Choosing operators to bound the splitting between two spin states: 6 electrons in 5 orbitals of formamidine

Formamidine (CH₄N₂, SMILES NC=N, with its heavy atoms numbered from the left). Bond lengths in Å: C–N3 1.26; C–H6 1.09. We keep 6 electrons in 5 localized RHF/cc-pVDZ orbitals, and freeze the other 18. Filled in the mean field: 1 = σ(C–H6), 2 = p(N1), 3 = π(C–N3). Empty: 4 = πx*(C–N3), 5 = σ*(C–H6).

Let a_p and b_p remove an up and a down electron from orbital p, and E_pq = a_p†a_q + b_p†b_q. Then H = Σ h_pq E_pq + ½ Σ (pq|rs) (E_pq E_rs − δ_qr E_ps) is defined by these rounded integrals, with h_pq = h_qp and (pq|rs) = (qp|rs) = (rs|pq). Any others are set to zero. That can drop small repulsion integrals, apart from their mean field, which we add to h. With that and the rounding, this H is only a model of the active space. Energies are in millihartree.
h11 = −2704, h22 = −2171, h33 = −2171, h44 = −1997, h55 = −1784, h14 = −3, h15 = −238, h23 = −129, h24 = −64, h34 = −221, h45 = 2
(11|11) = 714, (11|22) = 291, (11|33) = 356, (11|44) = 429, (11|55) = 646, (22|22) = 613, (22|33) = 264, (22|44) = 344, (22|55) = 290, (33|33) = 524, (33|44) = 483, (33|55) = 359, (44|44) = 518, (44|55) = 429, (55|55) = 639
(12|12) = 2, (13|13) = 13, (14|14) = 30, (15|15) = 154, (23|23) = 9, (24|24) = 50, (25|25) = 2, (34|34) = 134, (35|35) = 9, (45|45) = 22
(11|12) = −2, (11|15) = 15, (11|23) = 26, (11|24) = 42, (11|34) = 97, (22|14) = 2, (22|15) = 47, (22|23) = 9, (22|24) = −95, (22|34) = 54, (33|15) = 70, (33|23) = −10, (33|24) = 58, (33|34) = −58, (44|15) = 98, (44|23) = 9, (44|24) = 45, (44|34) = 16, (55|15) = 7, (55|23) = 25, (55|24) = 41, (55|34) = 91
(12|13) = 4, (12|14) = 7, (12|25) = 2, (12|35) = 3, (12|45) = 6, (13|14) = 19, (13|25) = 3, (13|35) = 9, (13|45) = 14, (14|25) = 5, (14|35) = 13, (14|45) = 23, (15|23) = 10, (15|24) = 15, (15|34) = 35, (23|24) = 4, (23|34) = 32, (24|34) = −5, (25|35) = 3, (25|45) = 5, (35|45) = 13

Let E₁ be the lowest energy of this finite-basis H for 6 electrons with total spin 0 (sector 1), and E₂ that for 6 electrons with total spin 1 (sector 2), in the same orbitals. To bound E₂ − E₁ we need both energies from both sides. ⟨H⟩ is linear in the moments γ_pq = ⟨E_pq⟩ and Γ(pq|rs) = ⟨E_pq E_rs⟩ − δ_qr γ_ps, the spin-free one- and two-electron reduced density matrices (RDMs). As H is real, we can take the state to be real, with γ_pq = γ_qp and Γ(pq|rs) = Γ(rs|pq) = Γ(qp|sr). Minimizing ⟨H⟩ over all values of the moments that meet a chosen set of necessary conditions is a semidefinite program, and gives a lower bound (the variational 2-RDM method, or bootstrap).

Our operators are the excitations E_pq, the triplet excitations M_pq = √6 b_p†a_q, the singlet pairs S_pq = b_q a_p + b_p a_q, the triplet pairs T_pq = √6 a_q a_p, the hole pairs S† and T†, and c_p = √2 a_p and c†. The square roots only clear fractions. Averaging a state over all directions of its spin leaves γ and Γ unchanged, so we always do so, for trial states too. Then γ and Γ determine the averages of our operators' products. Normal ordering gives
⟨E_pq†E_rs⟩ = δ_pr γ_qs + Γ(qp|rs)
⟨M_pq†M_rs⟩ = 3δ_pr γ_qs − Γ(qp|rs) − 2Γ(qs|rp)
⟨S_pq†S_rs⟩ = Γ(pr|qs) + Γ(ps|qr)
For holes, add 2δ_pq w_rs + 2δ_rs w_pq − δ_ps w_rq − δ_rq w_ps to each Γ(pq|rs), where w = δ − γ.

The N-representability conditions that we impose are:
- Sum rules, two for the number of electrons and one for the total spin: in sector 1, Σ γ_pp = 6, Σ_r Γ(pq|rr) = 5γ_pq and Σ_r Γ(pr|rq) = −γ_pq, and in sector 2, Σ γ_pp = 6, Σ_r Γ(pq|rr) = 5γ_pq and Σ Γ(pq|qp) = −10.
- Box bounds: 0 ≤ γ_pp ≤ 2, 0 ≤ Γ(pp|qq) ≤ 4, and any other γ is within ±1 and Γ within ±2.
- ⟨A†A⟩ ≥ 0 for each single operator A above.
- The square O†O has ⟨O†O⟩ ≥ 0 for every real combination O of the operators in a chosen basis, so that their moment matrix ⟨A†B⟩ is positive semidefinite. It has a block for each type of operator, and the constant 1 counts as type E. Complete blocks give the P (S, T), Q (S†, T†) and G (E, M) conditions.

This H is small enough to diagonalize, so we do that first. To make a trial state for each sector, we take the main kets of its exact lowest state, and optimize and round their amplitudes. Each trial state, which we don't normalize, gives an upper bound. In its kets, pq creates the singlet pair a_p†b_q† + a_q†b_p†, pp creates a_p†b_p†, and a lone p creates a_p†.
ψ₁ = 200|11 22 33⟩ − 32|11 22 44⟩ − 17|22 33 55⟩ − 7|11 33 44⟩ + 5|11 22 34⟩ − 4|11 23 44⟩ + 3|13 22 45⟩ − 3|22 33 44⟩ + 3|22 44 55⟩ − 2|15 24 33⟩ − |14 25 33⟩ − |15 22 34⟩ + |15 22 44⟩
Its energy is U₁ ≈ −8684.570, and its correlation energy, counted from its first ket, is 40. The orbitals hold 1.98, 2.00, 1.95, 0.06 and 0.02 electrons, each rounded separately.

ψ₂ = 100|11 22 3 4⟩ − 38|11 33 2 4⟩ − 9|22 55 3 4⟩ − 4|22 45 1 3⟩ + 3|22 33 1 5⟩ + 3|33 55 2 4⟩ + 2|15 33 2 4⟩ − |15 44 2 3⟩ − |22 34 1 5⟩ − |22 44 1 5⟩
Its energy is U₂ ≈ −8442.215, and its correlation energy, counted from the determinant of its most occupied natural orbitals, is 15.6. The orbitals hold 1.98, 1.87, 1.13, 1.00 and 0.02 electrons. We also solve each sector with complete blocks beforehand, and use those bounds and the exact energies to decide when to stop.

Each sector's gap is its U minus its lower bound, a gain is a rise of that bound, and the window on E₂ − E₁ is the sum of the two gaps. We use one basis for both sectors. We start from 79 operators, and add 5 by a quick search in sector 1 that, after each solve, takes the candidate with the highest estimated gain per operator. That gives this basis:
Complete blocks: c, c†
Block E: all but E12, E21, E23, E24, E25, E32, E42 and E52
Block M: all but M21, M23, M42 and M52
Block S: all but S12, S23, S24 and S25
Block S†: all but S12†, S23† and S25†
Block T: all but T12, T23, T24 and T25
Block T†: all but T12†, T23†, T24† and T25†
The bounds are then −8703.12 and −8524.4.

At each step we look for single operators or groups of up to three that would rule out either sector's minimizer, and shortlist them by cheap estimates that use the trial states. We try each candidate by solving both sectors again, and keep the one that narrows the window most per operator. Those that we show or work through are picked afterwards: the winner, the best for each sector alone, and a sample that favours the better ones. We give each with the lowest eigenvalue that its block would have at each sector's minimizer. It can gain only where that is negative. Choices are made before rounding, and ties or very near ties are broken arbitrarily. Gains, losses and computed bounds follow from the rounded gaps, so a very small gain or loss shows as zero. Moments, matrix entries, weights and other diagnostics are each rounded from unrounded values, so they can disagree in the last digits, or show as zero when small. Numbers are computed in floating point unless they are called proved. Proved bounds are rounded outwards, and their differences come from the printed numbers. By the minimizer we mean the optimal moments, taken near their analytic centre if they aren't unique.

Step 1. The gaps are 18.55 and 82.2. We try 16 candidates, and show 6.
The minimizer in sector 2 has Γ(23|33) = 1.02 (0.33 in ψ₂; coefficient −20 in ⟨H⟩, counting every term with this moment), γ22 = 1.89, γ23 = 0.30, γ33 = 1.15, Γ(22|33) = 2.11, Γ(23|32) = −1.06 and Γ(33|33) = 0.31. For O = S23† − S33†,
⟨O†O⟩ = [2 − γ22 − γ33 + Γ(22|33) + Γ(23|32)] + [4 − 4γ33 + 2Γ(33|33)] − 2[2Γ(23|33) − 2γ23] = 0.01 + 0.02 − 2.88 = −2.85, against less than 0.01 in ψ₂.
add | eigenvalue in sector 1 | in sector 2 | gain in sector 1 | in sector 2
E23 | −0.68 | −1.2 | 7.14 | 40.2
E32 | −0.22 | −1.0 | 5.86 | 52.0
M23 | −0.92 | −3.2 | 4.34 | 47.2
S23 | −0.033 | −1.2 | 1.41 | 25.4
S23† | −0.072 | −1.6 | 3.69 | 48.9
T25† | −1.5 | −2.4 | 5.15 | 14.3
We keep E32, which moves an electron from p(N1) to π(C–N3).

The dual solution is a certificate: it writes ⟨H⟩ as the bound plus nonnegative terms, such as weighted squares. A term's slack is its value in ψ, so the slacks add up to the gap and show where the bound, or ψ, falls short. In a tight certificate, an operator's square can therefore have a large weight only if the operator nearly annihilates ψ. A certificate's split into squares isn't unique, so squares that we quote in different places can come from different splits.

Step 2. The gaps are 12.69 and 30.2. We try 18 candidates, and show 7.
Sector 1. Slack in each block or other part of the certificate, leaving out any that rounds to zero: single operators 0.3, E 3.2, M 7.6, S 0.2, S† 1.3, T† 0.1.
The minimizer in sector 2 has Γ(15|42) = −0.44 (0.00 in ψ₂; coefficient 30 in ⟨H⟩), γ44 = 0.88, γ55 = 0.09, Γ(15|51) = −0.04 and Γ(24|42) = −0.88. For O = E24 + 0.9 E15,
⟨O†O⟩ = [γ44 + Γ(24|42)] + 0.81[γ55 + Γ(15|51)] + 1.8Γ(15|42) = 0.00 + 0.04 − 0.79 = −0.75, against 0.018 in ψ₂.
add | eigenvalue 1 | eigenvalue 2 | gain 1 | gain 2
E12 | −0.022 | −0.10 | 0.73 | 1.3
E23 | −0.18 | −0.28 | 1.90 | 3.8
E24 | −0.12 | −0.59 | 3.73 | 14.7
E42 | −0.073 | −0.34 | 4.00 | 6.7
M23 | −0.35 | −0.34 | 1.06 | 5.1
S23† | −0.028 | −0.37 | 0.62 | 6.9
T25† | −0.12 | −0.68 | 1.25 | 5.4
We keep E24, which moves an electron from πx*(C–N3) to p(N1). Since E24 puts an electron into the nearly full p(N1), it nearly annihilates ψ₂, and its square averages to only 0.0002 there. The new certificate in sector 2 has E24 in the square of E24 + 0.6 E22 + 0.19 E15 − 0.57 + …, with weight 63, and its cross terms with E24 supply 24 of the coefficient 30 of Γ(15|42) in ⟨H⟩.

Step 3. The gaps are 8.96 and 15.53. We try 16 candidates, and show 8.
Sector 1. The off-diagonal moments that lower the minimizer's energy most, relative to ψ₁, are Γ(15|15) = −0.193 (−0.168 in ψ₁; coefficient 154 in ⟨H⟩), Γ(15|32) = −0.18 (0.00 in ψ₁; coefficient 20 in ⟨H⟩), Γ(34|34) = −0.333 (−0.311 in ψ₁; coefficient 134 in ⟨H⟩) and Γ(24|24) = −0.12 (−0.07 in ψ₁; coefficient 50 in ⟨H⟩).
The minimizer in sector 2 has Γ(24|44) = 0.049 (0.00 in ψ₂; coefficient 90 in ⟨H⟩), Γ(34|44) = −0.012 (0.000 in ψ₂; coefficient 32 in ⟨H⟩), Γ(33|44) = 1.07 (1.13 in ψ₂), Γ(22|44) = 1.79, Γ(23|44) = 0.30, Γ(24|42) = −0.95, Γ(24|43) = 0.00, Γ(34|43) = −0.96 and Γ(44|44) = 0.004. For O = S44 + 0.9 S34 − 0.4 S24,
⟨O†O⟩ = 2Γ(44|44) + 0.81[Γ(33|44) + Γ(34|43)] + 0.16[Γ(22|44) + Γ(24|42)] + 3.6Γ(34|44) − 1.6Γ(24|44) − 0.72[Γ(23|44) + Γ(24|43)] = 0.008 + 0.089 + 0.134 − 0.043 − 0.078 − 0.216 = −0.106, against 0.005 in ψ₂.
add | eigenvalue 1 | eigenvalue 2 | gain 1 | gain 2
E23 | −0.17 | −0.26 | 1.72 | 3.04
E25 | −0.021 | −0.018 | 0.87 | 0.47
M21 | −0.49 | −0.51 | 2.74 | 3.74
M42 | −0.033 | −0.021 | 0.85 | 0.41
S23 | −0.0049 | −0.0061 | 0.14 | 0.06
S24 | −0.000022 | −0.056 | 0.00 | 0.99
S25 | −0.042 | −0.051 | 0.67 | 0.19
T24† | −0.016 | −0.0056 | 0.23 | 0.02
We keep M21, which moves an electron from σ(C–H6) to p(N1) and flips its spin. The operator M21 + 0.4 M31 puts an electron into the combination of orbitals φ2 + 0.4φ3 (where φ_p is orbital p), which already holds 2.00 electrons. So its square averages to only 0.0018 in ψ₂, against 0.38 for M21 alone. The new certificate in sector 2 has M21 in the square of M21 − 0.42 M35 + 0.35 M31 + 0.28 M45 + …, with weight 8.9, and its cross terms with M21 supply 15 of the coefficient 20 of Γ(15|32) in ⟨H⟩.

Step 4. The gaps are 6.22 and 11.79. We try 15 candidates, and show 6.
Sector 1. Slack by part: E 2.6, M 2.5, S 0.1, S† 1.0.
Sector 1. Terms with most slack, taking at most one from each block: the square of M25 + 0.25 M21 + 0.14 M35 + 0.06 M31 + … with weight 92 has 1.2; the square of E34 + 0.74 E55 − 0.73 E33 − 0.65 E44 + … with weight 107 has 0.9.
The minimizer in sector 1 has Γ(15|24) = −0.12 (−0.03 in ψ₁; coefficient 30 in ⟨H⟩) and Γ(14|25) = −0.08 (0.00 in ψ₁; coefficient 10 in ⟨H⟩). For A = S12† and B = S45†,
⟨A†A⟩ = 2 − γ11 − γ22 + Γ(11|22) + Γ(12|21) = 0.006
⟨A†B⟩ = Γ(14|25) + Γ(15|24) = −0.20, ⟨B†B⟩ = 2 − γ44 − γ55 + Γ(44|55) + Γ(45|54) = 1.93
So O = A + 0.1B has ⟨O†O⟩ = −0.015, against 0.014 in ψ₁.
add | eigenvalue 1 | eigenvalue 2 | gain 1 | gain 2
E12 | −0.0085 | −0.048 | 0.14 | 0.21
E21 | −0.095 | −0.22 | 1.06 | 1.72
E23 | −0.047 | −0.14 | 0.31 | 1.70
E42 | −0.017 | −0.035 | 1.96 | 1.54
S12† | −0.021 | −0.037 | 0.89 | 1.11
S23† | −0.040 | −0.094 | 1.48 | 1.69
We keep E42, which moves an electron from p(N1) to πx*(C–N3).

Step 5. The gaps are 4.26 and 10.25. We try 15 candidates, and show 8.
The minimizer in sector 2 has Γ(12|35) = 0.25 (0.01 in ψ₂; coefficient 6 in ⟨H⟩), γ11 = 1.96, γ55 = 0.04, Γ(12|21) = −1.85 and Γ(35|53) = −0.04. For O = E35 − 0.8 E21,
⟨O†O⟩ = [γ55 + Γ(35|53)] + 0.64[γ11 + Γ(12|21)] − 1.6Γ(12|35) = 0.00 + 0.07 − 0.40 = −0.33, against 0.066 in ψ₂.
add | eigenvalue 1 | eigenvalue 2 | gain 1 | gain 2
E12 | −0.011 | −0.032 | 0.16 | 0.08
E21 | −0.14 | −0.22 | 0.71 | 1.61
E52 | −0.0054 | −0.0067 | 0.27 | 0.18
M23 | −0.21 | −0.31 | 0.69 | 0.46
S12† | −0.014 | −0.036 | 0.50 | 1.06
S23† | −0.032 | −0.066 | 1.02 | 1.20
S25† | −0.069 | −0.10 | 0.42 | 0.91
T25† | −0.21 | −0.31 | 0.25 | 0.27
We keep E21, which moves an electron from σ(C–H6) to p(N1). The operator E21 + 0.4 E31 puts an electron into the combination of orbitals φ2 + 0.4φ3, which already holds 2.00 electrons. So its square averages to only 0.0010 in ψ₂, against 0.13 for E21 alone. The new certificate in sector 2 has E21 in the square of E45 + 0.33 E21 + 0.15 E31 + 0.1 E41 + …, with weight 129, and its cross terms with E21 supply 8.3 of the coefficient 14 of Γ(12|41) in ⟨H⟩.

Step 6. The gaps are 3.55 and 8.64. We try 18 candidates, and show 7.
Sector 1. Slack by part: single operators 0.06, E 1.84, M 1.00, S 0.13, S† 0.43, T† 0.09.
Sector 1. Terms with most slack: the square of E34 − 0.68 E33 − 0.6 E44 + 0.45 E55 + … with weight 128 has 0.7; the square of M11 − 0.35 M44 + 0.24 M33 − 0.15 M34 + … with weight 62 has 0.41; the square of S11† + 0.89 S22† + 0.17 S34† + 0.14 S33† + … with weight 85 has 0.24.
Sector 2. Slack by part: single operators 0.3, E 3.8, M 0.9, S 0.6, S† 2.9, T† 0.1.
Sector 2. Terms with most slack: the square of E15 + 0.33 E34 − 0.17 E55 + 0.48 + … with weight 301 has 1.4; the square of S14† + 0.39 S13† + 0.06 S45† + 0.04 S15† + … with weight 142 has 1.4; the square of M15 + 0.69 M24 − 0.33 M55 + 0.23 M34 + … with weight 26 has 0.36.
The minimizer in sector 2 has Γ(23|34) = −0.06 (0.00 in ψ₂; coefficient 64 in ⟨H⟩) and γ24 = 0.031 (0.000 in ψ₂; coefficient −128 in ⟨H⟩). For A = S23† and B = S34†,
⟨A†A⟩ = 2 − γ22 − γ33 + Γ(22|33) + Γ(23|32) = 0
⟨A†B⟩ = −γ24 + Γ(23|34) + Γ(24|33) = −0.061, ⟨B†B⟩ = 2 − γ33 − γ44 + Γ(33|44) + Γ(34|43) = 0.00
So O = A + B has ⟨O†O⟩ = −0.12, against less than 0.001 in ψ₂.
add | eigenvalue 1 | eigenvalue 2 | gain 1 | gain 2
E12 | −0.0059 | −0.0073 | 0.26 | 0.06
E23 | −0.0045 | −0.032 | 0.35 | 0.99
E52 | −0.0014 | −0.0025 | 0.03 | 0.09
M23 | −0.055 | −0.035 | 0.85 | 0.29
S25 | −0.000024 | −0.0011 | 0.00 | 0.01
S23† | −0.028 | −0.065 | 0.92 | 1.20
T23† | −0.0033 | −0.029 | 0.01 | 0.03
We keep S23†, which puts a singlet pair into p(N1) and π(C–N3). Since S23† puts an electron into the nearly full p(N1), it nearly annihilates ψ₂, and its square averages to about 0 there. The new certificate in sector 2 has S23† in the square of S23† + 0.12 S34† + 0.06 S24† − 0.04 S33† + …, with weight 131, and its cross terms with S23† supply all of the coefficient −20 of Γ(23|33) in ⟨H⟩.

Step 7. The gaps are 2.626 and 7.44. We try 17 candidates, and show 9.
Sector 1. Terms with most slack: the square of E45 − 0.55 E13 + 0.52 E31 + 0.45 E21 + … with weight 53 has 0.6; the square of M11 − 0.34 M34 − 0.25 M44 − 0.17 M15 + … with weight 73 has 0.5.
Sector 1. Off the diagonal, the energy is lowered most by Γ(24|33) = −0.017 (0.001 in ψ₁; coefficient 116 in ⟨H⟩), Γ(11|24) = −0.017 (0.002 in ψ₁; coefficient 84 in ⟨H⟩) and Γ(15|34) = −0.067 (−0.048 in ψ₁; coefficient 70 in ⟨H⟩).
The minimizer in sector 2 has Γ(22|33) = 2.06 (2.00 in ψ₂). For A = M23, B = M55 and C = M33,
⟨A†A⟩ = 3γ33 − 2Γ(22|33) − Γ(23|32) = 0.371
⟨A†B⟩ = −Γ(23|55) − 2Γ(25|53) = −0.0002, ⟨B†B⟩ = 3γ55 − 3Γ(55|55) = 0.010
⟨A†C⟩ = −3Γ(23|33) = −0.968, ⟨B†C⟩ = −Γ(33|55) − 2Γ(35|53) = 0.031, ⟨C†C⟩ = 3γ33 − 3Γ(33|33) = 2.538
So O = A − 0.7B + 0.4C has ⟨O†O⟩ = −0.010, against 0.0084 in ψ₂.
add | eigenvalue 1 | eigenvalue 2 | gain 1 | gain 2
E25 | −0.012 | −0.0086 | 0.364 | 0.25
M23 | −0.029 | −0.013 | 0.515 | 0.13
M52 | −0.00027 | −0.000044 | 0.002 | 0.00
S12 | −0.0012 | −0.00043 | 0.010 | 0.00
S24 | −0.000002 | −0.016 | 0.000 | 0.10
S12† | −0.0060 | −0.0064 | 0.247 | 0.17
T24 | −0.00062 | 0.0069 | 0.010 | 0.00
T12† | −0.0086 | −0.0038 | 0.159 | 0.07
T24† | −0.012 | −0.0039 | 0.105 | 0.00
We keep M23, which moves an electron from π(C–N3) to p(N1) and flips its spin.

Step 8. The gaps are 2.111 and 7.31. We try 16 candidates, and show 9.
The minimizer in sector 1 has Γ(14|52) = 0.005 (0.000 in ψ₁; coefficient 10 in ⟨H⟩) and Γ(25|52) = −0.0179 (−0.0159 in ψ₁; coefficient 2 in ⟨H⟩). For A = E25 and B = E14,
⟨A†A⟩ = γ55 + Γ(25|52) = 0
⟨A†B⟩ = Γ(14|52) = 0.0045, ⟨B†B⟩ = γ44 + Γ(14|41) = 0.003
So O = A − 0.7B has ⟨O†O⟩ = −0.0048, against 0.00054 in ψ₁.
add | eigenvalue 1 | eigenvalue 2 | gain 1 | gain 2
E25 | −0.0046 | −0.0070 | 0.105 | 0.23
M42 | −0.0040 | −0.00036 | 0.165 | 0.01
S23 | −0.0022 | −0.0027 | 0.046 | 0.04
S24 | −0.000001 | −0.021 | 0.000 | 0.12
S25 | 0 | −0.0041 | 0.000 | 0.15
S25† | −0.00027 | −0.0050 | 0.004 | 0.32
T24 | −0.00028 | 0.0047 | 0.002 | 0.00
T12† | −0.000060 | −0.0018 | 0.000 | 0.02
T25† | −0.000001 | −0.00011 | 0.000 | 0.00
We keep E25, which moves an electron from σ*(C–H6) to p(N1).

With 8 operators added, the gaps are 2.006 and 7.08. We stop here, because little is left to gain in this way. Complete blocks would leave 1.753 and 6.08. This is what each of the earlier choices is now worth:
operators | loss in sector 1 if removed | in sector 2
E32 | 0.106 | 1.17
E24 | 0.898 | 1.11
M21 | 0.001 | 0.15
E42 | 0.878 | 0.51
E21 | 0.687 | 1.09
S23† | 0.608 | 0.78
M23 | 0.256 | 0.11

The sum-of-squares certificate for the conditions that we chose, rounded to rational numbers and verified in exact arithmetic, proves E₁ ≥ −8686.576. These are some of its main squares:
weight | operator | slack
388 | E15 + 0.12 E34 + 0.11 E44 − 0.1 E55 + … | 0.18
177 | E55 + 0.99 E11 + 0.32 E34 − 1.85 + … | 0.19
141 | E34 + 0.16 E43 − 0.13 E33 + 0.2 + … | 0.06
44 | M34 + 0.53 M24 − 0.41 M44 + 0.39 M15 + … | 0.04
The sum E11 + E55 counts the electrons in σ(C–H6) and σ*(C–H6) together, and that number fluctuates much less than its parts: its variance is 0.00087 in ψ₁, against 0.030 for E55 alone.

The sum-of-squares certificate for the conditions that we chose, rounded to rational numbers and verified in exact arithmetic, proves E₂ ≥ −8449.30. These are some of its main squares:
weight | operator | slack
285 | E15 − 0.32 E55 − 0.27 E22 + 1.19 + … | 0.9
232 | E11 + 0.97 E55 + 0.45 E22 − 2.92 + … | 0.05
54 | M15 + 0.55 M24 + 0.18 M34 − 0.12 M51 + … | 0.5
29 | M25 − 0.64 M21 + 0.42 M35 − 0.27 M31 + … | 0.1
The sum E11 + E55 counts the electrons in σ(C–H6) and σ*(C–H6) together, and that number fluctuates much less than its parts: its variance is 0 in ψ₂, against 0.035 for E11 alone.

With the trial states, we have proved −8686.58 ≤ E₁ ≤ −8684.56 and −8449.30 ≤ E₂ ≤ −8442.21, and so 235.26 ≤ E₂ − E₁ ≤ 244.37. In particular, sector 1 is the lower. This holds for this rounded H, and is not a bound for the real molecule. Our earlier diagonalization gave E₂ − E₁ ≈ 242.09.